Free energy of a spin-1 Heisenberg cluster on a prism over a 3-gon

Quantum spins a, b, c, d, e, f of size 1 have H = ΣJ S·S′ = a·b + a·c + a·d + b·c + b·e + c·f + d·e + d·f + e·f. With ħ and Boltzmann's constant 1, bound F = −T ln Z at T = 2.

Bounds are rounded outwards (lower ones down, upper ones up), and the gaps between them come from the printed numbers.

There are 3⁶ = 729 states. With X = S(S + 1) = 2, the means mₙ of Hⁿ over them are m₁ = 0, m₂ = ΣJ²XX′/3 = (9×2²)/3 = 12 and, with two triangles, abc and def, m₃ = (2/3)ΣΠ(JX) − ΣJ³XX′/6 = (2/3)(2×8) − 36/6 = 14/3. Exact integer traces give the next ones as 408, 5330/9, 188392/9, 1517894/27.

Adding angular momenta, b·(a + e) ≥ −3, c·(a + b + f) ≥ −4, a·d ≥ −2 and (d·e + d·f + e·f) ≥ −3, so H ≥ −12. Parallel spins give the ceiling 9.

Z/729 is the mean over the spectrum of φ(x) = exp(−(1/2)x), whose derivatives alternate in sign. A Gauss, Radau or Lobatto rule replaces the spectrum by a few weighted nodes with the same first K moments. It fixes none, one or both of those two ends as nodes, and the others are the roots of an orthogonal polynomial. By Hermite's remainder it overestimates Z if it has a node at −12, and otherwise underestimates it.
K = 2: Radau gives (1/13) φ(−12) + (12/13) φ(1) ≈ 31.03 + 0.56, so F ≥ −20.090.
   Radau gives (27/31) φ(−4/3) + (4/31) φ(9) ≈ 1.6964 + 0.0014, so F ≤ −14.242.
K = 3: Lobatto gives 0.03368 φ(−12) + 0.8800 φ(−61/144) + (820/9499) φ(9) ≈ 13.587 + 1.088 + 0.001, so F ≥ −18.556.
   Gauss, from the roots of 18x² − 7x − 216, gives 0.5280 φ((7 − √15601)/36) + 0.4720 φ((7 + √15601)/36) ≈ 2.715 + 0.076, so F ≤ −15.236.
K = 4: Radau, from the roots of 3690x² − 8514x − 37201, gives 0.01187 φ(−12) + 0.6417 φ(−2.225) + 0.3464 φ(4.532) ≈ 4.789 + 1.952 + 0.036, so F ≥ −17.011.
   Radau, from the roots of 3537x² + 9243x − 28286, gives 0.33815 φ(−4.4218) + 0.6204 φ(1.809) + 0.04147 φ(9) ≈ 3.085 + 0.251 + 0.0005, so F ≤ −15.593.
K = 5: Lobatto, from the roots of 555189x² + 610407x − 4795958, gives 0.004831 φ(−12) + 0.4334 φ(−3.540) + 0.5281 φ(2.440) + 0.03369 φ(9) ≈ 1.949 + 2.544 + 0.156 + 0.0004, so F ≥ −16.257.
   Gauss, from the roots of x³ − 1.4400x² − 33.440x + 12.614, gives 0.2166 φ(−5.308) + 0.6405 φ(0.3728) + 0.1429 φ(6.375) ≈ 3.0781 + 0.5316 + 0.0059, so F ≤ −15.753.
K = 6: Radau, from the roots of x³ − 3.6652x² − 28.306x + 35.047, gives 0.0022694 φ(−12) + 0.3021 φ(−4.455) + 0.5950 φ(1.125) + 0.1006 φ(6.995) ≈ 0.916 + 2.802 + 0.339 + 0.003, so F ≥ −15.986.
   Radau, from the roots of x³ + 3.568x² − 20.35x − 27.43, gives 0.1262 φ(−6.151) + 0.5344 φ(−1.184) + 0.3146 φ(3.767) + 0.02483 φ(9) ≈ 2.734 + 0.966 + 0.048 + 0.0003, so F ≤ −15.825.

Twenty traces took 0.2 s. Gaps are relative to −T ln 729 − F, which is 2.67 at the last row's midpoint, and K = 11 is skipped.
K | F ≥ | F ≤ | gap
6 | −15.986 | −15.825 | 6.0%
7 | −15.883 | −15.844 | 1.5%
8 | −15.863 | −15.852 | 0.41%
9 | −15.8554 | −15.8535 | 0.071%
10 | −15.85445 | −15.85401 | 0.016%
12 | −15.854100 | −15.854088 | 0.00045%
13 | −15.8540908 | −15.8540894 | 5.2×10⁻⁵%
For the lower bound at K = 6, the bond-by-bond floor −18 gives −16.367, and the floor −9.09 from a certified diagonalization gives −15.904.

The susceptibility has χT = tr M²e^(−H/T)/Z, with M = ΣSᶻ. The same rules bound that trace, on the spectrum weighted by M², and it is divided by the opposite bound on Z. The mean of M² over all states is ΣX/3 = 4, that of M²H is (2/9)ΣJXX′ = 8, and higher powers of H give 196/3, 2936/9, 77252/27, 1590808/81. With K = 12:
T | F ≥ | F ≤ | χT ≥ | χT ≤
8 | −53.470 | −53.469 | 3.127 | 3.128
4 | −27.802 | −27.801 | 2.476 | 2.477
2 | −15.855 | −15.854 | 1.637 | 1.638
1 | −11.025 | −11.017 | 0.86 | 0.89
1/2 | −10.05 | −9.42 | 0.10 | 2.73